What an optimal P, Q and G certificate looks like

Example 1: AlN⁺ at 2.80 Å (quartet), in 6-31G*

AlN⁺, with its nuclei 2.80 Å apart along z. We keep 7 electrons in 26 localized ROHF/6-31G* orbitals of the quartet, and freeze 12 core electrons. Filled in Hartree–Fock: 1 = s(Al), 2 = s(N). Half filled: 3 = pz(N), 4 = px(N), 5 = py(N). Empty: 6 = px(Al), 7 = py(Al), 8 = pz(Al). Outer (empty, and beyond the valence shells): 9–17 = s, px, py, pz, dxy, dyz, dz², dxz, dx²−y² on Al; 18–26 = s, px, py, pz, dxy, dyz, dz², dxz, dx²−y² on N.

H is the Hamiltonian in these orbitals, defined by its integrals rounded to doubles, and E₀ is its lowest quartet energy, in this finite basis and not the continuum. Energies are in millihartree, measured from the Hartree–Fock energy, rounded to −296.03309 hartree. Hartree–Fock means the solution that our iterations reach, which need not be the lowest. Bounds are proved, rounding errors included, and other numbers are only computed. The bounds are rounded outwards, and the windows between them come from the printed numbers. A solve can stop short of its optimum, usually by under 0.1 millihartree, so two solves of the same program can differ slightly.

A lower bound L comes from a semidefinite program that writes H − L as a sum of squares, plus terms that vanish at this electron number and spin. The P, Q and G conditions supply the squares O†O in which O is a sum of terms a_p a_q (P), of terms a†_p a†_q (Q), or of terms a†_p a_q and a constant (G). We take the state with S_z = S.

An upper bound comes from a trial state, for which we try two or more choices of orbitals and starting point, suggested by a rough solve of a larger program that also has squares of cubic operators, and keep the most promising. Apart from the bound, we compute the state's second-order perturbation correction, from a random sample of its terms if there are too many to sum.

A selected-CI trial state of about 200,000 determinants in natural orbitals gives E₀ ≤ −132.71, and second-order perturbation theory would lower its energy by less than 0.01. P, Q and G give E₀ ≥ −143.43, so the window between the bounds is 10.72 wide.

Each condition splits into blocks by the spin of O. Orbitals are numbered as above, with their spins. Every term of G has its Hartree–Fock mean subtracted. A block's weight is the sum of its squared coefficients, its rank counts its orthogonal squares that weigh over 1 millihartree, and its slack is the mean of its squares in the trial state. The slacks add up to the window, apart from rounding.
block | rank | weight | slack
same-spin P | 462 | 53000 | 2.32
opposite-spin P | 464 | 48000 | 1.69
same-spin Q | 3 | 30 | 0.02
opposite-spin Q | 2 | 330 | 0.38
spin-conserving G | 129 | 34000 | 5.13
spin-flip G | 125 | 10000 | 1.17

Let Z be a block's Gram matrix, so that its squares sum to Σ Z_AB A†B over its terms A and B. A term's weight is Z_AA. Completing the square on A splits off Z_AA O†O, with O = Σ_B (Z_AB/Z_AA) B. The bound is tight only if O nearly annihilates the ground state. If Hartree–Fock dominates that state, O is built mostly of terms that annihilate Hartree–Fock, and uses the other terms X to cancel what correlation leaves. If X is nearly orthogonal to the rest of those, its best coefficient is about −Σ_B c_B ⟨X†B⟩/⟨X†X⟩, where the c_B are the coefficients of the terms that annihilate Hartree–Fock. Below, means are in the trial state, in thousandths.

Same-spin P. Here are some of its heaviest terms.
term | orbitals | weight
a22↓ a2↓ | outer dxy(N) and s(N) | 1200
a23↓ a2↓ | outer dyz(N) and s(N) | 1100
a24↓ a2↓ | outer dz²(N) and s(N) | 1000
a19↓ a2↓ | outer px(N) and s(N) | 630
a21↓ a2↓ | outer pz(N) and s(N) | 560
a24↑ a3↑ | outer dz²(N) and pz(N) | 520
a22↑ a5↑ | outer dxy(N) and py(N) | 490
a23↑ a5↑ | outer dyz(N) and py(N) | 480

Complete the square on a23↑ a5↑. Its largest terms are these.
term B | orbitals | coefficient | ⟨B†B⟩
a23↑ a5↑ | outer dyz(N) and py(N) | 1.00 | 1.7
a26↑ a3↑ | outer dx²−y²(N) and pz(N) | −0.60 | 3.5
a24↑ a3↑ | outer dz²(N) and pz(N) | −0.55 | 1.2
a25↑ a4↑ | outer dxz(N) and px(N) | −0.23 | 1.7
a18↑ a3↑ | outer s(N) and pz(N) | −0.13 | 3.0
a21↑ a2↑ | outer pz(N) and s(N) | −0.09 | 3.5
a24↑ a2↑ | outer dz²(N) and s(N) | 0.06 | 3.6
With only the terms that annihilate Hartree–Fock, ⟨O†O⟩ would be 0.36. With all its terms it is 0.35.

Complete the square on a21↓ a2↓. Its largest terms are these.
term B | orbitals | coefficient | ⟨B†B⟩
a21↓ a2↓ | outer pz(N) and s(N) | 1.00 | 0.045
a18↓ a1↓ | outer s(N) and s(Al) | −0.16 | 4.0
a18↓ a3↓ | outer s(N) and pz(N) | 0.11 | 0.023
a15↓ a2↓ | outer dz²(Al) and s(N) | 0.10 | 0.24
a24↓ a1↓ | outer dz²(N) and s(Al) | −0.06 | 0.23
a8↓ a2↓ | pz(Al) and s(N) | −0.06 | 13.3
With only the terms that annihilate Hartree–Fock, ⟨O†O⟩ would be 0.04. With all its terms it is 0.04.

Opposite-spin P. Here are some of its heaviest terms.
term | orbitals | weight
a24↑ a24↓ | outer dz²(N) | 440
a26↑ a2↓ | outer dx²−y²(N) and s(N) | 390
a24↑ a2↓ | outer dz²(N) and s(N) | 380
a25↑ a2↓ | outer dxz(N) and s(N) | 370
a15↑ a15↓ | outer dz²(Al) | 360
a25↑ a25↓ | outer dxz(N) | 350
a14↑ a14↓ | outer dyz(Al) | 340
a16↑ a15↓ | outer dxz(Al) and outer dz²(Al) | 280

Complete the square on a24↑ a24↓. The largest term of O that doesn't annihilate Hartree–Fock is X = a2↑ a2↓, for s(N), with ⟨X†X⟩ = 971. The largest that do are these.
term B | orbitals | coefficient | ⟨B†B⟩ | ⟨X†B⟩
a24↑ a24↓ | outer dz²(N) | 1.00 | 0.20 | −14
a25↑ a25↓ | outer dxz(N) | 0.45 | 0.20 | −14
a23↑ a23↓ | outer dyz(N) | 0.45 | 0.20 | −14
a26↑ a26↓ | outer dx²−y²(N) | 0.16 | 0.19 | −13
a22↑ a22↓ | outer dxy(N) | 0.16 | 0.19 | −13
a3↑ a3↓ | pz(N) | 0.12 | 6.0 | 0
a21↑ a21↓ | outer pz(N) | 0.12 | 0.13 | −10
These suggest −(−1.00·14 − 0.45·14 − 0.45·14 − 0.16·13 − 0.16·13 − 0.12·10)/971 = 0.033 for the coefficient of X, and the certificate has 0.055.
With only the terms that annihilate Hartree–Fock, ⟨O†O⟩ would be 1.4. With all its terms it is 0.33.

Complete the square on a24↑ a2↓. The largest term of O that doesn't annihilate Hartree–Fock is X = a3↑ a2↓, for pz(N) and s(N), with ⟨X†X⟩ = 965. The largest that do are these.
term B | orbitals | coefficient | ⟨B†B⟩ | ⟨X†B⟩
a24↑ a2↓ | outer dz²(N) and s(N) | 1.00 | 0.86 | −1
a3↑ a3↓ | pz(N) | −0.25 | 6.0 | 12
a3↑ a21↓ | pz(N) and outer pz(N) | 0.18 | 0.26 | 4
a5↑ a5↓ | py(N) | 0.13 | 3.3 | 0
a4↑ a4↓ | px(N) | 0.13 | 3.3 | 0
a2↑ a24↓ | s(N) and outer dz²(N) | −0.13 | 0.073 | 0
These suggest −(−1.00·1 − 0.25·12 + 0.18·4)/965 = 0.003 for the coefficient of X, and the certificate has 0.014.
With only the terms that annihilate Hartree–Fock, ⟨O†O⟩ would be 0.26. With all its terms it is 0.11.

Same-spin Q. Here are some of its heaviest terms.
term | orbitals | weight
a†5↑ a†4↑ | py(N) and px(N) | 10

Complete the square on a†5↑ a†4↑. The largest term of O that doesn't annihilate Hartree–Fock is X = a†20↑ a†19↑, for outer py(N) and outer px(N), with ⟨X†X⟩ = 991. The largest that do are these.
term B | orbitals | coefficient | ⟨B†B⟩ | ⟨X†B⟩
a†5↑ a†4↑ | py(N) and px(N) | 1.00 | 2.2 | −35
a†7↑ a†4↑ | py(Al) and px(N) | 0.04 | 11.8 | 0
a†6↑ a†5↑ | px(Al) and py(N) | −0.04 | 11.8 | 0
These suggest −(−1.00·35)/991 = 0.035 for the coefficient of X, and the certificate has 0.039.
With only the terms that annihilate Hartree–Fock, ⟨O†O⟩ would be 2.2. With all its terms it is 0.24.

Opposite-spin Q. Here are some of its heaviest terms.
term | orbitals | weight
a†2↑ a†2↓ | s(N) | 290
a†3↑ a†2↓ | pz(N) and s(N) | 11

Complete the square on a†2↑ a†2↓. The largest term of O that doesn't annihilate Hartree–Fock is X = a†18↑ a†18↓, for outer s(N), with ⟨X†X⟩ = 992. The largest that do are these.
term B | orbitals | coefficient | ⟨B†B⟩ | ⟨X†B⟩
a†2↑ a†2↓ | s(N) | 1.00 | 3.8 | −24
a†3↑ a†3↓ | pz(N) | 0.18 | 11.7 | 0
a†4↑ a†4↓ | px(N) | 0.17 | 9.6 | 0
a†5↑ a†5↓ | py(N) | 0.17 | 9.6 | 0
a†3↑ a†2↓ | pz(N) and s(N) | 0.11 | 6.8 | −3
a†3↑ a†1↓ | pz(N) and s(Al) | −0.05 | 3.6 | 1
These suggest −(−1.00·24 − 0.11·3 − 0.05·1)/992 = 0.025 for the coefficient of X, and the certificate has 0.027.
With only the terms that annihilate Hartree–Fock, ⟨O†O⟩ would be 4.2. With all its terms it is 1.2.

Spin-conserving G. Here are some of its heaviest terms.
term | orbitals | weight
a†2↓ a22↓ | outer dxy(N) → s(N) | 1300
a†2↓ a23↓ | outer dyz(N) → s(N) | 1200
a†2↓ a24↓ | outer dz²(N) → s(N) | 1100
a†2↓ a19↓ | outer px(N) → s(N) | 680
a†2↓ a18↓ | outer s(N) → s(N) | 630
a†2↓ a21↓ | outer pz(N) → s(N) | 620
a†3↑ a24↑ | outer dz²(N) → pz(N) | 560
a†5↑ a22↑ | outer dxy(N) → py(N) | 520

Complete the square on a†2↓ a22↓. The largest term of O that doesn't annihilate Hartree–Fock is X = a†22↑ a2↑, for s(N) → outer dxy(N), with ⟨X†X⟩ = 990. The largest that do are these.
term B | orbitals | coefficient | ⟨B†B⟩ | ⟨X†B⟩
a†2↓ a22↓ | outer dxy(N) → s(N) | 1.00 | 0.22 | −13
a†2↑ a22↑ | outer dxy(N) → s(N) | 0.05 | 0.22 | 0
a†24↑ a22↑ | outer dxy(N) → outer dz²(N) | −0.05 | 3.8 | 0
a†3↓ a22↓ | outer dxy(N) → pz(N) | 0.04 | 0.22 | 0
a†22↓ a24↓ | outer dz²(N) → outer dxy(N) | 0.04 | 0.27 | 0
a†22↑ a24↑ | outer dz²(N) → outer dxy(N) | −0.04 | 3.8 | −1
a†24↓ a22↓ | outer dxy(N) → outer dz²(N) | 0.04 | 0.22 | 0
a†25↑ a23↑ | outer dyz(N) → outer dxz(N) | 0.03 | 3.7 | 0
These suggest −(−1.00·13 + 0.04·1)/990 = 0.013 for the coefficient of X, and the certificate has 0.020.
With only the terms that annihilate Hartree–Fock, ⟨O†O⟩ would be 0.21. With all its terms it is 0.06.

Complete the square on a†5↑ a22↑. The largest term of O that doesn't annihilate Hartree–Fock is X = a†4↓ a2↓, for s(N) → px(N), with ⟨X†X⟩ = 974. The largest that do are these.
term B | orbitals | coefficient | ⟨B†B⟩ | ⟨X†B⟩
a†5↑ a22↑ | outer dxy(N) → py(N) | 1.00 | 2.1 | −36
a†4↑ a26↑ | outer dx²−y²(N) → px(N) | 0.99 | 2.1 | −36
a†3↑ a25↑ | outer dxz(N) → pz(N) | 0.70 | 2.1 | −36
a†2↓ a4↓ | px(N) → s(N) | 0.36 | 5.6 | 0
a†4↑ a24↑ | outer dz²(N) → px(N) | −0.25 | 0.90 | 21
These suggest −(−1.00·36 − 0.99·36 − 0.70·36 − 0.25·21)/974 = 0.105 for the coefficient of X, and the certificate has 0.118.
With only the terms that annihilate Hartree–Fock, ⟨O†O⟩ would be 20.2. With all its terms it is 0.32.

Spin-flip G. Here are some of its heaviest terms.
term | orbitals | weight
a†2↓ a26↑ | outer dx²−y²(N) → s(N) | 380
a†2↓ a24↑ | outer dz²(N) → s(N) | 380
a†2↓ a23↑ | outer dyz(N) → s(N) | 370
a†2↑ a2↓ | s(N) | 310
a†1↑ a13↓ | outer dxy(Al) → s(Al) | 270
a†24↑ a24↓ | outer dz²(N) | 260
a†1↑ a17↓ | outer dx²−y²(Al) → s(Al) | 260
a†2↓ a18↑ | outer s(N) → s(N) | 190

Complete the square on a†2↓ a26↑. The largest term of O that doesn't annihilate Hartree–Fock is X = a†4↓ a4↑, for px(N), with ⟨X†X⟩ = 985. The largest that do are these.
term B | orbitals | coefficient | ⟨B†B⟩ | ⟨X†B⟩
a†2↓ a26↑ | outer dx²−y²(N) → s(N) | 1.00 | 3.0 | 36
a†18↓ a26↑ | outer dx²−y²(N) → outer s(N) | 0.04 | 3.9 | 1
a†8↓ a26↑ | outer dx²−y²(N) → pz(Al) | 0.03 | 3.8 | 1
a†19↓ a19↑ | outer px(N) | −0.03 | 5.0 | 0
a†20↓ a20↑ | outer py(N) | 0.03 | 5.0 | 0
These suggest −(1.00·36 + 0.04·1 + 0.03·1)/985 = −0.037 for the coefficient of X, and the certificate has −0.039.
With only the terms that annihilate Hartree–Fock, ⟨O†O⟩ would be 3.0. With all its terms it is 0.14.

Complete the square on a†2↓ a23↑. The largest term of O that doesn't annihilate Hartree–Fock is X = a†3↓ a5↑, for py(N) → pz(N), with ⟨X†X⟩ = 980. The largest that do are these.
term B | orbitals | coefficient | ⟨B†B⟩ | ⟨X†B⟩
a†2↓ a23↑ | outer dyz(N) → s(N) | 1.00 | 3.0 | 36
a†18↓ a23↑ | outer dyz(N) → outer s(N) | 0.04 | 3.8 | 1
a†8↓ a23↑ | outer dyz(N) → pz(Al) | 0.04 | 3.7 | 1
a†20↓ a21↑ | outer pz(N) → outer py(N) | −0.03 | 4.4 | 0
a†21↓ a20↑ | outer py(N) → outer pz(N) | −0.03 | 5.1 | 0
These suggest −(1.00·36 + 0.04·1 + 0.04·1)/980 = −0.037 for the coefficient of X, and the certificate has −0.039.
With only the terms that annihilate Hartree–Fock, ⟨O†O⟩ would be 3.0. With all its terms it is 0.15.

Example 2: GaN at 4.40 Å (triplet), in cc-pVDZ

The definitions and methods carry over from above, with every symbol now referring to this example.

GaN, with its nuclei 4.40 Å apart along z. We keep 8 electrons in 26 localized ROHF/cc-pVDZ orbitals of the triplet, and freeze 30 core electrons. Filled in Hartree–Fock: 1 = s(Ga), 2 = s(N), 3 = px(N). Half filled: 4 = py(Ga), 5 = py(N). Empty: 6 = pz(Ga), 7 = px(Ga), 8 = pz(N). Outer (empty, and beyond the valence shells): 9–17 = s, px, py, pz, dxy, dyz, dz², dxz, dx²−y² on Ga; 18–26 = s, px, py, pz, dxy, dyz, dz², dxz, dx²−y² on N.

H is the Hamiltonian in these orbitals, defined by its integrals rounded to doubles, and E₀ is its lowest triplet energy, in this finite basis and not the continuum. Energies are in millihartree, measured from the Hartree–Fock energy, rounded to −1977.43711 hartree.

A selected-CI trial state of about 500,000 determinants in localized orbitals gives E₀ ≤ −278.6, and second-order perturbation theory would lower its energy by less than 0.01. P, Q and G give E₀ ≥ −313.2, so the window between the bounds is 34.6 wide.

block | rank | weight | slack
same-spin P | 384 | 36000 | 3.56
opposite-spin P | 435 | 37000 | 6.54
same-spin Q | 0 | under 1 | 0.00
opposite-spin Q | 2 | 390 | 1.76
spin-conserving G | 121 | 31000 | 17.55
spin-flip G | 122 | 8800 | 5.05

Same-spin P. Here are some of its heaviest terms.
term | orbitals | weight
a22↓ a2↓ | outer dxy(N) and s(N) | 870
a23↓ a2↓ | outer dyz(N) and s(N) | 840
a24↓ a2↓ | outer dz²(N) and s(N) | 820
a24↑ a8↑ | outer dz²(N) and pz(N) | 620
a26↑ a5↑ | outer dx²−y²(N) and py(N) | 560
a25↑ a3↑ | outer dxz(N) and px(N) | 550
a25↑ a8↑ | outer dxz(N) and pz(N) | 540
a24↑ a3↑ | outer dz²(N) and px(N) | 400

Complete the square on a22↓ a2↓. Its largest terms are these.
term B | orbitals | coefficient | ⟨B†B⟩
a22↓ a2↓ | outer dxy(N) and s(N) | 1.00 | 0.069
a22↓ a18↓ | outer dxy(N) and outer s(N) | 0.09 | under 0.001
a20↓ a3↓ | outer py(N) and px(N) | −0.07 | 0.034
a19↓ a5↓ | outer px(N) and py(N) | −0.07 | 0.040
With only the terms that annihilate Hartree–Fock, ⟨O†O⟩ would be 0.06. With all its terms it is 0.06.

Complete the square on a25↑ a3↑. Its largest terms are these.
term B | orbitals | coefficient | ⟨B†B⟩
a25↑ a3↑ | outer dxz(N) and px(N) | 1.00 | 1.6
a26↑ a8↑ | outer dx²−y²(N) and pz(N) | 0.60 | 3.0
a24↑ a8↑ | outer dz²(N) and pz(N) | −0.57 | 1.1
a23↑ a5↑ | outer dyz(N) and py(N) | −0.20 | 1.6
a18↑ a8↑ | outer s(N) and pz(N) | −0.12 | 2.8
a21↑ a2↑ | outer pz(N) and s(N) | −0.10 | 4.5
With only the terms that annihilate Hartree–Fock, ⟨O†O⟩ would be 0.31. With all its terms it is 0.31.

Opposite-spin P. Here are some of its heaviest terms.
term | orbitals | weight
a23↑ a23↓ | outer dyz(N) | 300
a25↑ a25↓ | outer dxz(N) | 290
a24↑ a24↓ | outer dz²(N) | 290
a26↑ a26↓ | outer dx²−y²(N) | 290
a2↑ a24↓ | s(N) and outer dz²(N) | 260
a19↑ a19↓ | outer px(N) | 250
a2↑ a23↓ | s(N) and outer dyz(N) | 240
a20↑ a20↓ | outer py(N) | 240

Complete the square on a23↑ a23↓. The largest term of O that doesn't annihilate Hartree–Fock is X = a2↑ a2↓, for s(N), with ⟨X†X⟩ = 974. The largest that do are these.
term B | orbitals | coefficient | ⟨B†B⟩ | ⟨X†B⟩
a23↑ a23↓ | outer dyz(N) | 1.00 | 0.20 | −14
a24↑ a24↓ | outer dz²(N) | 0.63 | 0.20 | −14
a22↑ a22↓ | outer dxy(N) | 0.39 | 0.20 | −14
a26↑ a26↓ | outer dx²−y²(N) | 0.39 | 0.20 | −14
a25↑ a25↓ | outer dxz(N) | 0.39 | 0.20 | −14
These suggest −(−1.00·14 − 0.63·14 − 0.39·14 − 0.39·14 − 0.39·14)/974 = 0.040 for the coefficient of X, and the certificate has 0.086.
With only the terms that annihilate Hartree–Fock, ⟨O†O⟩ would be 2.3. With all its terms it is 1.4.

Complete the square on a26↑ a26↓. The largest term of O that doesn't annihilate Hartree–Fock is X = a3↑ a3↓, for px(N), with ⟨X†X⟩ = 3. The largest that do are these.
term B | orbitals | coefficient | ⟨B†B⟩ | ⟨X†B⟩
a26↑ a26↓ | outer dx²−y²(N) | 1.00 | 0.20 | 0
a22↑ a22↓ | outer dxy(N) | 0.77 | 0.20 | 0
a25↑ a25↓ | outer dxz(N) | 0.40 | 0.20 | 0
a23↑ a23↓ | outer dyz(N) | 0.40 | 0.20 | 0
a24↑ a24↓ | outer dz²(N) | 0.28 | 0.20 | 0
a5↑ a5↓ | py(N) | 0.16 | 3.1 | −1
These suggest −(−0.16·1)/3 = 0.053 for the coefficient of X, and the certificate has 0.156.
With only the terms that annihilate Hartree–Fock, ⟨O†O⟩ would be 2.3. With all its terms it is 1.4.

Opposite-spin Q. Here are some of its heaviest terms.
term | orbitals | weight
a†2↑ a†2↓ | s(N) | 130
a†1↑ a†1↓ | s(Ga) | 120
a†5↑ a†5↓ | py(N) | 40
a†8↑ a†8↓ | pz(N) | 40
a†3↑ a†3↓ | px(N) | 39

Complete the square on a†2↑ a†2↓. The largest term of O that doesn't annihilate Hartree–Fock is X = a†8↑ a†8↓, for pz(N), with ⟨X†X⟩ = 11. The largest that do are these.
term B | orbitals | coefficient | ⟨B†B⟩ | ⟨X†B⟩
a†2↑ a†2↓ | s(N) | 1.00 | 3.3 | −1
a†5↑ a†5↓ | py(N) | 0.55 | 9.0 | −1
a†3↑ a†3↓ | px(N) | 0.55 | 10.0 | −1
a†2↑ a†18↓ | s(N) and outer s(N) | −0.14 | 5.6 | 1
a†18↑ a†2↓ | outer s(N) and s(N) | −0.08 | 19.9 | 0
a†3↑ a†19↓ | px(N) and outer px(N) | −0.04 | 89.4 | 0
These suggest −(−1.00·1 − 0.55·1 − 0.55·1 − 0.14·1)/11 = 0.204 for the coefficient of X, and the certificate has 0.553.
With only the terms that annihilate Hartree–Fock, ⟨O†O⟩ would be 7.4. With all its terms it is 6.8.

Spin-conserving G. Here are some of its heaviest terms.
term | orbitals | weight
a†2↓ a22↓ | outer dxy(N) → s(N) | 980
a†2↓ a23↓ | outer dyz(N) → s(N) | 960
a†2↓ a24↓ | outer dz²(N) → s(N) | 940
a†8↑ a24↑ | outer dz²(N) → pz(N) | 630
a†5↑ a26↑ | outer dx²−y²(N) → py(N) | 550
a†3↑ a22↑ | outer dxy(N) → px(N) | 550
a†5↑ a23↑ | outer dyz(N) → py(N) | 550
a†8↑ a25↑ | outer dxz(N) → pz(N) | 550

Complete the square on a†2↓ a22↓. The largest term of O that doesn't annihilate Hartree–Fock is X = a†22↑ a2↑, for s(N) → outer dxy(N), with ⟨X†X⟩ = 990. The largest that do are these.
term B | orbitals | coefficient | ⟨B†B⟩ | ⟨X†B⟩
a†2↓ a22↓ | outer dxy(N) → s(N) | 1.00 | 0.44 | −14
a†2↑ a22↑ | outer dxy(N) → s(N) | −0.12 | 0.44 | 0
a†24↑ a22↑ | outer dxy(N) → outer dz²(N) | −0.07 | 3.6 | 0
a†22↑ a24↑ | outer dz²(N) → outer dxy(N) | −0.07 | 3.5 | 2
a†25↑ a23↑ | outer dyz(N) → outer dxz(N) | 0.06 | 3.4 | 0
a†23↑ a25↑ | outer dxz(N) → outer dyz(N) | 0.06 | 3.4 | 0
a†18↓ a22↓ | outer dxy(N) → outer s(N) | 0.06 | 0.51 | 0
a†19↑ a20↑ | outer py(N) → outer px(N) | 0.03 | 3.5 | 0
These suggest −(−1.00·14 − 0.07·2)/990 = 0.014 for the coefficient of X, and the certificate has 0.026.
With only the terms that annihilate Hartree–Fock, ⟨O†O⟩ would be 0.26. With all its terms it is 0.20.

Complete the square on a†5↑ a23↑. The largest term of O that doesn't annihilate Hartree–Fock is X = a†8↓ a2↓, for s(N) → pz(N), with ⟨X†X⟩ = 882. The largest that do are these.
term B | orbitals | coefficient | ⟨B†B⟩ | ⟨X†B⟩
a†5↑ a23↑ | outer dyz(N) → py(N) | 1.00 | 2.0 | −30
a†8↑ a24↑ | outer dz²(N) → pz(N) | 0.98 | 2.4 | −35
a†3↑ a25↑ | outer dxz(N) → px(N) | 0.73 | 2.0 | −30
a†2↑ a8↑ | pz(N) → s(N) | 0.36 | 5.3 | −1
a†8↓ a24↓ | outer dz²(N) → pz(N) | 0.26 | 0.36 | −1
a†8↑ a26↑ | outer dx²−y²(N) → pz(N) | 0.25 | 0.60 | 0
These suggest −(−1.00·30 − 0.98·35 − 0.73·30 − 0.36·1 − 0.26·1)/882 = 0.098 for the coefficient of X, and the certificate has 0.128.
With only the terms that annihilate Hartree–Fock, ⟨O†O⟩ would be 15.5. With all its terms it is 1.5.

Spin-flip G. Here are some of its heaviest terms.
term | orbitals | weight
a†2↑ a2↓ | s(N) | 270
a†2↑ a24↓ | outer dz²(N) → s(N) | 230
a†2↑ a23↓ | outer dyz(N) → s(N) | 220
a†2↑ a22↓ | outer dxy(N) → s(N) | 210
a†2↓ a23↑ | outer dyz(N) → s(N) | 190
a†2↓ a22↑ | outer dxy(N) → s(N) | 190
a†2↓ a18↑ | outer s(N) → s(N) | 170
a†1↑ a16↓ | outer dxz(Ga) → s(Ga) | 140

Complete the square on a†2↑ a2↓. The largest term of O that doesn't annihilate Hartree–Fock is X = a†18↑ a2↓, for s(N) → outer s(N), with ⟨X†X⟩ = 976. The largest that do are these.
term B | orbitals | coefficient | ⟨B†B⟩ | ⟨X†B⟩
a†2↑ a2↓ | s(N) | 1.00 | 3.4 | 15
a†18↑ a18↓ | outer s(N) | 0.48 | 4.3 | 25
a†26↑ a26↓ | outer dx²−y²(N) | −0.44 | 0.32 | 0
a†22↑ a22↓ | outer dxy(N) | −0.44 | 0.32 | 0
a†25↑ a25↓ | outer dxz(N) | −0.42 | 0.34 | 0
These suggest −(1.00·15 + 0.48·25)/976 = −0.028 for the coefficient of X, and the certificate has −0.011.
With only the terms that annihilate Hartree–Fock, ⟨O†O⟩ would be 1.8. With all its terms it is 1.4.

Complete the square on a†2↓ a22↑. The largest term of O that doesn't annihilate Hartree–Fock is X = a†5↓ a3↑, for px(N) → py(N), with ⟨X†X⟩ = 829. The largest that do are these.
term B | orbitals | coefficient | ⟨B†B⟩ | ⟨X†B⟩
a†2↓ a22↑ | outer dxy(N) → s(N) | 1.00 | 2.6 | 31
a†24↓ a22↑ | outer dxy(N) → outer dz²(N) | 0.06 | 3.6 | 0
a†22↓ a24↑ | outer dz²(N) → outer dxy(N) | 0.05 | 3.5 | 0
a†19↓ a20↑ | outer py(N) → outer px(N) | −0.05 | 4.5 | 0
a†20↓ a19↑ | outer px(N) → outer py(N) | −0.05 | 5.4 | 0
a†18↓ a22↑ | outer dxy(N) → outer s(N) | 0.05 | 3.6 | 1
a†25↓ a23↑ | outer dyz(N) → outer dxz(N) | −0.05 | 3.5 | 0
a†23↓ a25↑ | outer dxz(N) → outer dyz(N) | −0.05 | 3.5 | 0
These suggest −(1.00·31 + 0.05·1)/829 = −0.037 for the coefficient of X, and the certificate has −0.043.
With only the terms that annihilate Hartree–Fock, ⟨O†O⟩ would be 1.5. With all its terms it is 0.31.